# A lower bound that keeps the on-site repulsion, by freezing one spin at a time: the out-of-plane π electrons of cyanic acid

Cyanic acid (CHNO, SMILES OC#N). Bond lengths in Å: C–N 1.14. We keep 4 electrons in 3 atom-centred combinations of RHF/cc-pVDZ orbitals, and freeze the other 18. They are 1 = p(O), 2 = p(C), 3 = p(N). Only the Coulomb integrals (pp|qq) are kept, and the mean field of the others is included in h.

H = Σ h_pq E_pq + ½ Σ (pq|rs) (E_pq E_rs − δ_qr E_ps), where E_pq = a†_p↑ a_q↑ + a†_p↓ a_q↓. It is defined by these rounded integrals, in units of 10 millihartree, with h_pq = h_qp and (pq|rs) = (qp|rs) = (rs|pq). Any others are zero.
h11 = −192, h22 = −152, h33 = −135, h12 = −16, h13 = 4, h23 = −21
(11|11) = 80, (11|22) = 36, (11|33) = 22, (22|22) = 66, (22|33) = 39, (33|33) = 74

Proved bounds are rounded outwards, gaps and percentages come from the printed bounds, and a number after “at most” is rounded up. Means, estimates and other approximate numbers below are rounded one at a time, so a list of them can miss its exact total in the last digit, and one that shows as zero may just be small.

The aim is to bound the lowest energy E of 4 electrons from below, by an argument whose matrices have only one row for each orbital. Write n1 = E_11, T12 = E_12 + E_21 and so on, and |A|² = A†A.

## A trial state

For an upper bound use a Gutzwiller state ψ. Start from the determinant with these molecular orbitals, given as unnormalized combinations of orbitals 1 to 3:
two electrons in each of (20, 3, −2) and (0, 13, 20)
Expand it in occupations of the original orbitals, and multiply each term by g_p for every doubly occupied p, with g = (0.7, 0.95, 0.55).
Summing exactly over its 9 determinants gives, for the occupations and the main hops,
⟨n1⟩ ≈ 1.91, ⟨n2⟩ ≈ 0.95, ⟨n3⟩ ≈ 1.14, ⟨T12⟩ ≈ 0.62, ⟨T23⟩ ≈ 1.81
The one-electron part of H has the mean −714.977 and the repulsion 242.712, both rounded up, so E ≤ −472.26.

## Dropping the fluctuations

Measure the charges from round values near their means, δn = n − (1.9, 1, 1.1), and let W = ½ Σ (pp|qq) δn_p δn_q, summed over all p and q. Then
H − W = −379.45 − 19.8 n1 − 7.7 n2 − 9.8 n3 − 16 T12 + 4 T13 − 21 T23
Call the matrix of this one-electron operator F. Its eigenvalues, rounded down and checked exactly, are −35.56, −19.69 and 17.94. The Coulomb matrix (pp|qq) is positive definite, so dropping W and filling the lowest levels gives Onsager's bound, E ≥ −379.45 − 2·35.56 − 2·19.69 = −489.95.

That is about 17.69 below the upper bound, and ⟨W⟩ in ψ accounts for 13.46 of it, because hopping keeps the charges fluctuating:
⟨δn1²⟩ ≈ 0.08, ⟨δn2²⟩ ≈ 0.37, ⟨δn3²⟩ ≈ 0.34

## How much on-site repulsion can be kept

The next argument can handle on-site terms ½ u_p δn_p², so take as much of them out of W as leaves the rest a sum of squares. Then Σ u_p c_p² can't exceed Σ (pp|qq) c_p c_q for any charges c that add up to zero. The tightest limits from moving one charge between two orbitals, along with the tightest for each orbital, are
u1 + u2 ≤ 74, u2 + u3 ≤ 62
W is smallest on a pattern of charges near c = (−1, 3, −2), which gives the limit u1 + 9 u2 + 4 u3 ≤ 374.
Each unit of u_p gains about ½ ⟨δn_p²⟩, and the estimates here use unrounded values. Equal values can go up to about 26.6, for an estimated gain of 10.7. By this estimate, it is better to spend where the fluctuation is largest for its coefficient in these limits. Within the limits from every possible c, we maximize a weighted sum of the √(u_p + ū), where ū is the limit for equal values. We try weighting by the fluctuations, and then by how fast each u_p raises the next argument's bound, and keep the u with the higher bound. Tuning numerically gives
u = (60, 12, 48), with an estimated gain of 13.1.
The δn add up to zero, so eliminate δn3 from W′ = W − ½ Σ u_p δn_p² and complete the square in each of the others in turn. The weights are about 1.0 and 0.75, both positive, so W′ ≥ 0, and dropping it leaves a Hubbard model.

## Freezing one spin at a time

Let z_p = n_p − 1 and s_pσ = 2 a†_pσ a_pσ − 1, which is ±1. Then ½ u_p z_p² = Δ_p (1 + s_p↑ s_p↓), with Δ = u/4. Following Langer and Mattis, give half of this interaction to each spin. The up electrons then move in a potential ±Δ_p that the down electrons set:
K↑ = Σ M_pq (a†_p↑ a_q↑ − ½ δ_pq), with M_pq = f_pq + δ_pq Δ_p s_p↓,
and likewise for K↓. Off the diagonal, f = F. On it, f_pp = F_pp − u_p z̄_p − μ − v_p, where z̄ = z − δn is roughly the mean of z, and μ is a chemical potential, which is tuned, and usually puts zero between the filled and empty eigenvalues of f, or near a half-filled one. The terms v_p z_p are held back to cancel ones that the squares will produce, so v is adjusted to match those, both before and after the squares are rounded. Take
Δ = (15, 3, 12)
z̄ = (0.9, 0, 0.1)
μ = −2
v = (−13.7, 0.1, −2.7)
Then f has the diagonal (−58.1, −5.8, −9.9). The constant gains tr F + Σ Δ + ½ Σ u z̄² + μ Σ z, and becomes −379.45 − 37.3 + 30 + 24.54 − 2 = −364.21. So
H ≥ K↑ + K↓ − 364.21 − 13.7 z1 + 0.1 z2 − 2.7 z3

For two vectors χ and φ, let C = Σ χ_p a_p↑ and B = Σ (Mφ)_p a_p↑. The s_p↓ commute with every a_q↑, so B†B + BB† is just |Mφ|², and the terms with six fermion operators cancel between these two squares:
|wC + B|² + |wC† − B†|² = w² |χ|² + |Mφ|² + w ([C†, B] + [B†, C])
If the χ and φ run over dual bases, the commutators add up to 4K↑. Since s² = 1, |Mφ|² = φ·Qφ + 2 Σ Δ_p φ_p (fφ)_p s_p↓, where Q = f² + Δ². So, dividing by 4w and adding the two spins,
K↑ + K↓ ≥ −Σ (w |χ|² + φ·Qφ/w)/2 − Σ r_p z_p, with r_p = Δ_p Σ φ_p (fφ)_p/w,
where the unlabelled sums run over the basis, and each member has its own w > 0. Call the first sum the cost. The lower triangle of Q, rounded, is
1: 3873
2: 938, 740
3: 64, 266, 699

## Choosing the basis

The simplest choice makes χ = φ each orbital in turn, with w = √Q_pp. The cost is then about 62.2 + 27.2 + 26.4 = 115.8, which would give about −480.0 if the terms in z still cancelled. That wastes the off-diagonal part of Q. Replacing the basis vector φ⁽ᵏ⁾ by φ⁽ᵏ⁾ − x φ⁽ʲ⁾, and χ⁽ʲ⁾ by χ⁽ʲ⁾ + x χ⁽ᵏ⁾, keeps the bases dual. To second order it is best at x = Q_jk/(w_j (w_j + w_k)), where it gains Q_jk²/(2 w_j w_k (w_j + w_k)). These are the pairs with a Q_jk that is not rounded to zero, or the twelve largest if there are more, worked out from the unrounded Q.

| j, k | x | estimated gain |
| --- | --- | --- |
| 1, 2 | 0.17 | 2.91 |
| 1, 3 | 0.01 | 0.01 |
| 2, 3 | 0.18 | 0.92 |

No basis can bring the cost below the trace of √Q, which is about 111.5. That is reached when Σ w χχᵀ = √Q, so take the χ from completing squares in √Q, which to first order gives the x above. We choose the basis before the last adjustment of v, and so with a Q slightly different from the one shown. The dual vectors φ form a triangular matrix. Round it to one decimal, move entries below its diagonal by 0.1 where that lowers the cost, and drop those that gain almost nothing. The χ are then the exact duals of the φ, and are shown rounded. Each w is near √(φ·Qφ/|χ|²), and each cost (w |χ|² + φ·Qφ/w)/2 is rounded up.

| φ | χ | φ·Qφ | w | cost |
| --- | --- | --- | --- | --- |
| (1, 0, 0) | (1, 0.2, 0.04) | 3873 | 61 | 63.52 |
| (−0.2, 1, 0) | (0, 1, 0.2) | 519 | 22 | 23.24 |
| (0, −0.2, 1) | (0, 0, 1) | 622.3 | 25 | 24.95 |

They give r ≈ (−13.69, 0.12, −2.74). Since |z_p| ≤ 1, what is left of Σ (v_p − r_p) z_p is at least −0.07. Hence
E ≥ −364.21 − 63.52 − 23.24 − 24.95 − 0.07 = −475.99
which closes 79% of the gap between Onsager's bound and the upper bound.

## Where the slack is

The lower bound is at most 3.73 below the upper bound. Evaluating each nonnegative part in ψ shows where that slack lies.

| part | slack |
| --- | --- |
| W′, the repulsion that was dropped | 0.40 |
| the squares of the first row | 2.12 |
| the squares of the second row | 0.48 |
| the squares of the third row | 0.65 |
| rounding, and the leftover terms in z | 0.08 |

## Result

So −475.99 ≤ E ≤ −472.26 is proved for this Hamiltonian. The window is 3.73 wide (about 37 millihartree). Diagonalizing in floating point gives E ≈ −472.29, which isn't part of the proof.

# The same method for the π electrons of maleimide

Maleimide (C₄H₃NO₂, SMILES O=C1C=CC(=O)N1, with its heavy atoms numbered from the left). Bond lengths in Å: O1–C2, C5–O6 1.20; C3–C4 1.33. We keep 8 electrons in 7 atom-centred combinations of RHF/6-31G orbitals, and freeze the other 42. They are 1 = p(O1), 2 = p(C2), 3 = p(C3), 4 = p(C4), 5 = p(C5), 6 = p(O6), 7 = p(N). Only the Coulomb integrals (pp|qq) are kept, and the mean field of the others is included in h.

H = Σ h_pq E_pq + ½ Σ (pq|rs) (E_pq E_rs − δ_qr E_ps), where E_pq = a†_p↑ a_q↑ + a†_p↓ a_q↓. It is defined by these rounded integrals, in units of 5 millihartree, with h_pq = h_qp and (pq|rs) = (qp|rs) = (rs|pq). Any others are zero.
h11 = −435, h22 = −467, h33 = −402, h44 = −402, h55 = −467, h66 = −435, h77 = −511, h12 = −36, h13 = 4, h15 = 1, h16 = −1, h17 = 4, h23 = −24, h25 = −1, h26 = 1, h27 = −27, h34 = −30, h45 = −24, h46 = 4, h56 = −36, h57 = −27, h67 = 4
(11|11) = 163, (11|22) = 75, (11|33) = 41, (11|44) = 30, (11|55) = 30, (11|66) = 23, (11|77) = 44, (22|22) = 133, (22|33) = 62, (22|44) = 43, (22|55) = 44, (22|66) = 30, (22|77) = 67, (33|33) = 126, (33|44) = 67, (33|55) = 43, (33|66) = 30, (33|77) = 43, (44|44) = 126, (44|55) = 62, (44|66) = 41, (44|77) = 43, (55|55) = 133, (55|66) = 75, (55|77) = 67, (66|66) = 163, (66|77) = 44, (77|77) = 141

The aim is to bound the lowest energy E of 8 electrons from below, by an argument whose matrices have only one row for each orbital.

## A trial state

For an upper bound use a Gutzwiller state ψ. Start from the determinant with these molecular orbitals, given as unnormalized combinations of orbitals 1 to 7:
two electrons in each of (20, 9, 0, −2, −1, 1, 0), (1, −1, −2, 0, 9, 20, 0), (−2, 4, −1, −1, 4, −2, 20) and (−1, 4, 20, 20, 4, −1, 0)
Expand it in occupations of the original orbitals, and multiply each term by g_p for every doubly occupied p, with g = (0.5, 0.9, 0.65, 0.65, 0.9, 0.5, 0.7).
Summing exactly over its 1024 determinants gives, for the occupations and the main hops,
⟨n1⟩ ≈ 1.34, ⟨n2⟩ ≈ 0.82, ⟨n3⟩ ≈ 0.97, ⟨n4⟩ ≈ 0.97, ⟨n5⟩ ≈ 0.82, ⟨n6⟩ ≈ 1.34, ⟨n7⟩ ≈ 1.74, ⟨T12⟩ ≈ 1.64, ⟨T23⟩ ≈ 0.42, ⟨T27⟩ ≈ 0.77, ⟨T34⟩ ≈ 1.75, ⟨T45⟩ ≈ 0.42, ⟨T56⟩ ≈ 1.64, ⟨T57⟩ ≈ 0.77
The one-electron part of H has the mean −3837.30 and the repulsion 1480.55, both rounded up, so E ≤ −2356.75.

## Dropping the fluctuations

Measure the charges from round values near their means, δn = n − (1.3, 0.8, 1, 1, 0.8, 1.3, 1.8), and let W = ½ Σ (pp|qq) δn_p δn_q, summed over all p and q. Then
H − W = −1973.72 − 40.5 n1 − 29.8 n2 − 18.3 n3 − 18.3 n4 − 29.8 n5 − 40.5 n6 − 20.1 n7 − 36 T12 + 4 T13 + T15 − T16 + 4 T17 − 24 T23 − T25 + T26 − 27 T27 − 30 T34 − 24 T45 + 4 T46 − 36 T56 − 27 T57 + 4 T67
Its eigenvalues, rounded down and checked exactly, are −86.86, −73.56, −49.91, −33.44, −12.68, 29.49 and 29.62. The Coulomb matrix (pp|qq) is positive definite, so dropping W and filling the lowest levels gives Onsager's bound, E ≥ −1973.72 − 2·86.86 − 2·73.56 − 2·49.91 − 2·33.44 = −2461.26.

That is about 104.51 below the upper bound, and ⟨W⟩ in ψ accounts for 81.34 of it, because hopping keeps the charges fluctuating:
⟨δn1²⟩ ≈ 0.32, ⟨δn2²⟩ ≈ 0.38, ⟨δn3²⟩ ≈ 0.31, ⟨δn4²⟩ ≈ 0.31, ⟨δn5²⟩ ≈ 0.38, ⟨δn6²⟩ ≈ 0.32, ⟨δn7²⟩ ≈ 0.21

## How much on-site repulsion can be kept

The next argument can handle on-site terms ½ u_p δn_p², so take as much of them out of W as leaves the rest a sum of squares. Then Σ u_p c_p² can't exceed Σ (pp|qq) c_p c_q for any charges c that add up to zero. The tightest limits from moving one charge between two orbitals, along with the tightest for each orbital, are
u1 + u2 ≤ 146, u2 + u3 ≤ 135, u2 + u7 ≤ 140, u3 + u4 ≤ 118, u4 + u5 ≤ 135, u5 + u6 ≤ 146, u5 + u7 ≤ 140
W is smallest on a pattern of charges near c = (1, −3, 4, −4, 3, −1, 0), which gives the limit u1 + 9 u2 + 16 u3 + 16 u4 + 9 u5 + u6 ≤ 2494.
Equal values can go up to about 47.9, for an estimated gain of 53.4. Tuning numerically gives
u = (100, 30, 48, 48, 30, 100, 78), with an estimated gain of 66.3.
With these values, the rest of W is smallest on a pattern of charges near c = (−1, 1, −1, 1, −1, 1, 0), which gives the limit u1 + u2 + u3 + u4 + u5 + u6 ≤ 364.
The δn add up to zero, so eliminate δn7 from W′ = W − ½ Σ u_p δn_p² and complete the square in each of the others in turn. The weights are about 19, 6.4, 23, 4.4, 3.1 and 2.7, all positive, so W′ ≥ 0, and dropping it leaves a Hubbard model.

## Freezing one spin at a time

Take
Δ = (25, 7.5, 12, 12, 7.5, 25, 19.5)
z̄ = (0.3, −0.2, 0, 0, −0.2, 0.3, 0.8)
μ = −28
v = (−11.5, 1.6, 0.5, 0.8, 1.5, −11.9, −13.6)
Then f has the diagonal (−31, 2.6, 9.2, 8.9, 2.7, −30.6, −40.9). The constant gains tr F + Σ Δ + ½ Σ u z̄² + μ Σ z, and becomes −1973.72 − 197.3 + 108.5 + 35.16 − 28 = −2055.36. So
H ≥ K↑ + K↓ − 2055.36 − 11.5 z1 + 1.6 z2 + 0.5 z3 + 0.8 z4 + 1.5 z5 − 11.9 z6 − 13.6 z7

The lower triangle of Q, rounded, is
1: 2916
2: 816, 2666
3: 777, −427, 1721
4: −148, 748, −543, 1715
5: −64, 652, 748, −422, 2667
6: 6, −64, −148, 777, 798, 2891
7: 653, 921, 664, 664, 918, 655, 3543

## Choosing the basis

The simplest choice makes χ = φ each orbital in turn, with w = √Q_pp. The cost is then about 54.0 + 51.6 + 41.5 + 41.4 + 51.6 + 53.8 + 59.5 = 353.4, which would give about −2408.8 if the terms in z still cancelled. That wastes the off-diagonal part of Q. These are the pairs with a Q_jk that is not rounded to zero, or the twelve largest if there are more, worked out from the unrounded Q.

| j, k | x | estimated gain |
| --- | --- | --- |
| 1, 2 | 0.14 | 1.13 |
| 1, 3 | 0.15 | 1.41 |
| 1, 7 | 0.11 | 0.59 |
| 2, 4 | 0.16 | 1.41 |
| 2, 7 | 0.16 | 1.24 |
| 3, 5 | 0.19 | 1.40 |
| 3, 7 | 0.16 | 0.88 |
| 4, 6 | 0.20 | 1.42 |
| 4, 7 | 0.16 | 0.89 |
| 5, 6 | 0.15 | 1.09 |
| 5, 7 | 0.16 | 1.23 |
| 6, 7 | 0.11 | 0.59 |

No basis can bring the cost below the trace of √Q, which is about 333.5. That is reached when Σ w χχᵀ = √Q, so take the χ from completing squares in √Q, which to first order gives the x above.

| φ | χ | φ·Qφ | w | cost |
| --- | --- | --- | --- | --- |
| (1, 0, 0, 0, 0, 0, 0) | (1, 0.2, 0.16, −0.076, −0.077, −0.018, 0.127) | 2916 | 52 | 56.48 |
| (−0.2, 1, 0, 0, 0, 0, 0) | (0, 1, −0.2, 0.22, 0.196, −0.035, 0.12) | 2456 | 46 | 52.98 |
| (−0.2, 0.2, 1, 0, 0, 0, 0) | (0, 0, 1, −0.1, 0.32, −0.13, 0.2) | 1397.01 | 35 | 40.43 |
| (0.1, −0.2, 0.1, 1, 0, 0, 0) | (0, 0, 0, 1, −0.2, 0.24, 0.204) | 1431 | 35 | 40.38 |
| (0.2, −0.3, −0.3, 0.2, 1, 0, 0) | (0, 0, 0, 0, 1, 0.3, 0.13) | 1908 | 42 | 45.96 |
| (−0.1, 0.2, 0.2, −0.3, −0.3, 1, 0) | (0, 0, 0, 0, 0, 1, 0.1) | 2080 | 45 | 45.84 |
| (−0.1, −0.1, −0.2, −0.2, −0.1, −0.1, 1) | (0, 0, 0, 0, 0, 0, 1) | 2707 | 52 | 52.03 |

They give r ≈ (−11.468, 1.568, 0.497, 0.778, 1.482, −11.974, −13.613). Since |z_p| ≤ 1, what is left of Σ (v_p − r_p) z_p is at least −0.2. Hence
E ≥ −2055.36 − 56.48 − 52.98 − 40.43 − 40.38 − 45.96 − 45.84 − 52.03 − 0.2 = −2389.66
which closes 69% of the gap between Onsager's bound and the upper bound.

## Where the slack is

The lower bound is at most 32.91 below the upper bound.

| part | slack |
| --- | --- |
| W′, the repulsion that was dropped | 15.07 |
| the squares of the first row | 2.94 |
| the squares of the second row | 1.65 |
| the squares of the third row | 1.58 |
| the squares of the fourth row | 1.45 |
| the squares of the fifth row | 1.82 |
| the squares of the sixth row | 3.35 |
| the squares of the seventh row | 4.80 |
| rounding, and the leftover terms in z | 0.24 |
| rounding of the total and of the rows above | 0.01 |

## Result

So −2389.66 ≤ E ≤ −2356.75 is proved for this Hamiltonian. The window is 32.91 wide (about 165 millihartree). Diagonalizing in floating point gives E ≈ −2358.15, which isn't part of the proof.

# The same method for the out-of-plane π electrons of phenylacetylene with its C2–C1–H9 angle at 155°

Phenylacetylene (C₈H₆, SMILES C#Cc1ccccc1, with its heavy atoms numbered from the left), with its C2–C1–H9 angle set to 155°. Bond lengths in Å: C1–C2 1.20; C3–C4, C5–C6, C6–C7, C3–C8 1.39; C4–C5, C7–C8 1.38. We keep 8 electrons in 8 atom-centred combinations of RHF/6-31G orbitals, and freeze the other 46. They are 1 = p(C1), 2 = p(C2), 3 = p(C3), 4 = p(C4), 5 = p(C5), 6 = p(C6), 7 = p(C7), 8 = p(C8). Only the Coulomb integrals (pp|qq) are kept, and the mean field of the others is included in h.

H = Σ h_pq E_pq + ½ Σ (pq|rs) (E_pq E_rs − δ_qr E_ps), where E_pq = a†_p↑ a_q↑ + a†_p↓ a_q↓. It is defined by these rounded integrals, in units of 10 millihartree, with h_pq = h_qp and (pq|rs) = (qp|rs) = (rs|pq). Any others are zero.
h11 = −150, h22 = −186, h33 = −215, h44 = −197, h55 = −186, h66 = −183, h77 = −186, h88 = −197, h12 = −19, h13 = 3, h23 = −14, h24 = 1, h28 = 1, h34 = −14, h35 = 1, h36 = −1, h37 = 1, h38 = −14, h45 = −14, h46 = 1, h47 = −1, h48 = 1, h56 = −14, h57 = 1, h58 = −1, h67 = −14, h68 = 1, h78 = −14
(11|11) = 63, (11|22) = 35, (11|33) = 19, (11|44) = 14, (11|55) = 11, (11|66) = 10, (11|77) = 11, (11|88) = 14, (22|22) = 65, (22|33) = 33, (22|44) = 21, (22|55) = 14, (22|66) = 12, (22|77) = 14, (22|88) = 21, (33|33) = 65, (33|44) = 33, (33|55) = 21, (33|66) = 18, (33|77) = 21, (33|88) = 33, (44|44) = 63, (44|55) = 33, (44|66) = 20, (44|77) = 18, (44|88) = 20, (55|55) = 63, (55|66) = 32, (55|77) = 20, (55|88) = 18, (66|66) = 63, (66|77) = 32, (66|88) = 20, (77|77) = 63, (77|88) = 33, (88|88) = 63

The aim is to bound the lowest energy E of 8 electrons from below, by an argument whose matrices have only one row for each orbital.

## A trial state

For an upper bound use a Gutzwiller state ψ. Start from the determinant with these molecular orbitals, given as unnormalized combinations of orbitals 1 to 8:
two electrons in each of (50, 37, 4, −5, 0, 4, 0, −5), (0, −1, 0, 35, 50, 35, 0, −17), (−4, 10, 50, 35, 0, −18, 0, 35) and (0, −1, 0, −17, 0, 35, 50, 35)
Expand it in occupations of the original orbitals, and multiply each term by g_p for every doubly occupied p, with g = (0.5, 0.95, 0.7, 0.65, 0.65, 0.65, 0.65, 0.65).
Summing exactly over its 4624 determinants gives, for the occupations and the main hops,
⟨n1⟩ ≈ 0.98, ⟨n2⟩ ≈ 1.03, ⟨n3⟩ ≈ 0.97, ⟨n4⟩ ≈ 1.02, ⟨n5⟩ ≈ 0.97, ⟨n6⟩ ≈ 1.03, ⟨n7⟩ ≈ 0.97, ⟨n8⟩ ≈ 1.02, ⟨T12⟩ ≈ 1.80, ⟨T23⟩ ≈ 0.54, ⟨T34⟩ ≈ 1.21, ⟨T38⟩ ≈ 1.21, ⟨T45⟩ ≈ 1.26, ⟨T56⟩ ≈ 1.24, ⟨T67⟩ ≈ 1.24, ⟨T78⟩ ≈ 1.26
The one-electron part of H has the mean −1644.03 and the repulsion 647.59, both rounded up, so E ≤ −996.44.

## Dropping the fluctuations

Measure the charges from round values near their means, δn = n − (1, 1, 1, 1, 1, 1, 1, 1), and let W = ½ Σ (pp|qq) δn_p δn_q, summed over all p and q. Then
H − W = −855 − 4.5 n1 − 3.5 n2 − 4.5 n3 − 6.5 n4 − 5.5 n5 − 7.5 n6 − 5.5 n7 − 6.5 n8 − 19 T12 + 3 T13 − 14 T23 + T24 + T28 − 14 T34 + T35 − T36 + T37 − 14 T38 − 14 T45 + T46 − T47 + T48 − 14 T56 + T57 − T58 − 14 T67 + T68 − 14 T78
Its eigenvalues, rounded down and checked exactly, are −34.17, −26.18, −20.01, −18.32, 2.57, 6, 17.25 and 28.82. The Coulomb matrix (pp|qq) is positive definite, so dropping W and filling the lowest levels gives Onsager's bound, E ≥ −855 − 2·34.17 − 2·26.18 − 2·20.01 − 2·18.32 = −1052.36.

That is about 55.92 below the upper bound, and ⟨W⟩ in ψ accounts for 46.41 of it, because hopping keeps the charges fluctuating:
⟨δn1²⟩ ≈ 0.32, ⟨δn2²⟩ ≈ 0.35, ⟨δn3²⟩ ≈ 0.38, ⟨δn4²⟩ ≈ 0.36, ⟨δn5²⟩ ≈ 0.35, ⟨δn6²⟩ ≈ 0.35, ⟨δn7²⟩ ≈ 0.35, ⟨δn8²⟩ ≈ 0.36

## How much on-site repulsion can be kept

The next argument can handle on-site terms ½ u_p δn_p², so take as much of them out of W as leaves the rest a sum of squares. Then Σ u_p c_p² can't exceed Σ (pp|qq) c_p c_q for any charges c that add up to zero. The tightest limits from moving one charge between two orbitals, along with the tightest for each orbital, are
u1 + u2 ≤ 58, u3 + u4 ≤ 62, u3 + u8 ≤ 62, u4 + u5 ≤ 60, u5 + u6 ≤ 62, u6 + u7 ≤ 62, u7 + u8 ≤ 60
W is smallest on a pattern of charges near c = (0, 0, 1, −1, 1, −1, 1, −1), which gives the limit u3 + u4 + u5 + u6 + u7 + u8 ≤ 124.
Equal values can go up to about 20.3, for an estimated gain of 28.6. Tuning numerically gives
u = (29, 22, 15, 21, 21, 19, 21, 21), with an estimated gain of 29.6.
With these values, the rest of W is smallest on a pattern of charges near c = (1, −1, 1, −1, 1, −1, 1, −1), which gives the limit u1 + u2 + u3 + u4 + u5 + u6 + u7 + u8 ≤ 174.
The δn add up to zero, so eliminate δn8 from W′ = W − ½ Σ u_p δn_p² and complete the square in each of the others in turn. The weights are about 24, 3.1, 4.8, 9.2, 6.8, 7.6 and 1.3, all positive, so W′ ≥ 0, and dropping it leaves a Hubbard model.

## Freezing one spin at a time

Take
Δ = (7.25, 5.5, 3.75, 5.25, 5.25, 4.75, 5.25, 5.25)
z̄ = (0, 0, 0, 0, 0, 0, 0, 0)
μ = −7
v = (−0.2, −0.2, 0, −0.3, 0, −0.2, 0.3, 0)
Then f has the diagonal (2.7, 3.7, 2.5, 0.8, 1.5, −0.3, 1.2, 0.5). The constant gains tr F + Σ Δ + ½ Σ u z̄² + μ Σ z, and becomes −855 − 44 + 42.25 = −856.75. So
H ≥ K↑ + K↓ − 856.75 − 0.2 z1 − 0.2 z2 − 0.3 z4 − 0.2 z6 + 0.3 z7

The lower triangle of Q, rounded, is
1: 430
2: −164, 603
3: 282, −172, 620
4: −61, 202, −90, 424
5: 3, −29, 229, −62, 425
6: −3, 16, −58, 226, −47, 418
7: 3, −29, 229, −58, 228, −43, 424
8: −61, 201, −86, 227, −58, 225, −54, 424

## Choosing the basis

The simplest choice makes χ = φ each orbital in turn, with w = √Q_pp. The cost is then about 20.7 + 24.6 + 24.9 + 20.6 + 20.6 + 20.4 + 20.6 + 20.6 = 173.0, which would give about −1029.8 if the terms in z still cancelled. That wastes the off-diagonal part of Q. These are the pairs with a Q_jk that is not rounded to zero, or the twelve largest if there are more, worked out from the unrounded Q.

| j, k | x | estimated gain |
| --- | --- | --- |
| 1, 2 | −0.17 | 0.58 |
| 1, 3 | 0.30 | 1.68 |
| 2, 3 | −0.14 | 0.49 |
| 2, 4 | 0.18 | 0.89 |
| 2, 8 | 0.18 | 0.89 |
| 3, 4 | −0.08 | 0.17 |
| 3, 5 | 0.20 | 1.12 |
| 3, 7 | 0.20 | 1.12 |
| 4, 6 | 0.27 | 1.47 |
| 4, 8 | 0.27 | 1.48 |
| 5, 7 | 0.27 | 1.48 |
| 6, 8 | 0.27 | 1.47 |

No basis can bring the cost below the trace of √Q, which is about 160.3. That is reached when Σ w χχᵀ = √Q, so take the χ from completing squares in √Q, which to first order gives the x above.

| φ | χ | φ·Qφ | w | cost |
| --- | --- | --- | --- | --- |
| (1, 0, 0, 0, 0, 0, 0, 0) | (1, −0.2, 0.32, −0.04, −0.03, 0.01, −0.04, −0.03) | 430 | 19 | 22.22 |
| (0.2, 1, 0, 0, 0, 0, 0, 0) | (0, 1, −0.1, 0.2, −0.04, −0.04, −0.03, 0.13) | 554.7 | 23 | 24.38 |
| (−0.3, 0.1, 1, 0, 0, 0, 0, 0) | (0, 0, 1, 0, 0.2, 0, 0.24, 0) | 471.5 | 21 | 22.76 |
| (0, −0.2, 0, 1, 0, 0, 0, 0) | (0, 0, 0, 1, −0.1, 0.3, −0.02, 0.26) | 367.7 | 18 | 20.73 |
| (0.1, 0, −0.2, 0.1, 1, 0, 0, 0) | (0, 0, 0, 0, 1, 0, 0.2, 0) | 345.8 | 18 | 18.97 |
| (0, 0.1, 0, −0.3, 0, 1, 0, 0) | (0, 0, 0, 0, 0, 1, 0, 0.2) | 317.7 | 17 | 18.19 |
| (0.1, 0, −0.2, 0, −0.2, 0, 1, 0) | (0, 0, 0, 0, 0, 0, 1, 0) | 295 | 17 | 17.18 |
| (0, −0.1, 0, −0.2, 0, −0.2, 0, 1) | (0, 0, 0, 0, 0, 0, 0, 1) | 269 | 16 | 16.41 |

They give r ≈ (−0.191, −0.260, 0.034, −0.264, −0.060, −0.219, 0.247, 0.000). Since |z_p| ≤ 1, what is left of Σ (v_p − r_p) z_p is at least −0.28. Hence
E ≥ −856.75 − 22.22 − 24.38 − 22.76 − 20.73 − 18.97 − 18.19 − 17.18 − 16.41 − 0.28 = −1017.87
which closes 62% of the gap between Onsager's bound and the upper bound.

## Where the slack is

The lower bound is at most 21.43 below the upper bound.

| part | slack |
| --- | --- |
| W′, the repulsion that was dropped | 16.84 |
| the squares of the first row | 0.17 |
| the squares of the second row | 0.60 |
| the squares of the third row | 0.97 |
| the squares of the fourth row | 0.56 |
| the squares of the fifth row | 0.53 |
| the squares of the sixth row | 0.59 |
| the squares of the seventh row | 0.43 |
| the squares of the eighth row | 0.43 |
| rounding, and the leftover terms in z | 0.31 |

## Result

So −1017.87 ≤ E ≤ −996.44 is proved for this Hamiltonian. The window is 21.43 wide (about 214 millihartree). Diagonalizing in floating point gives E ≈ −999.05, which isn't part of the proof.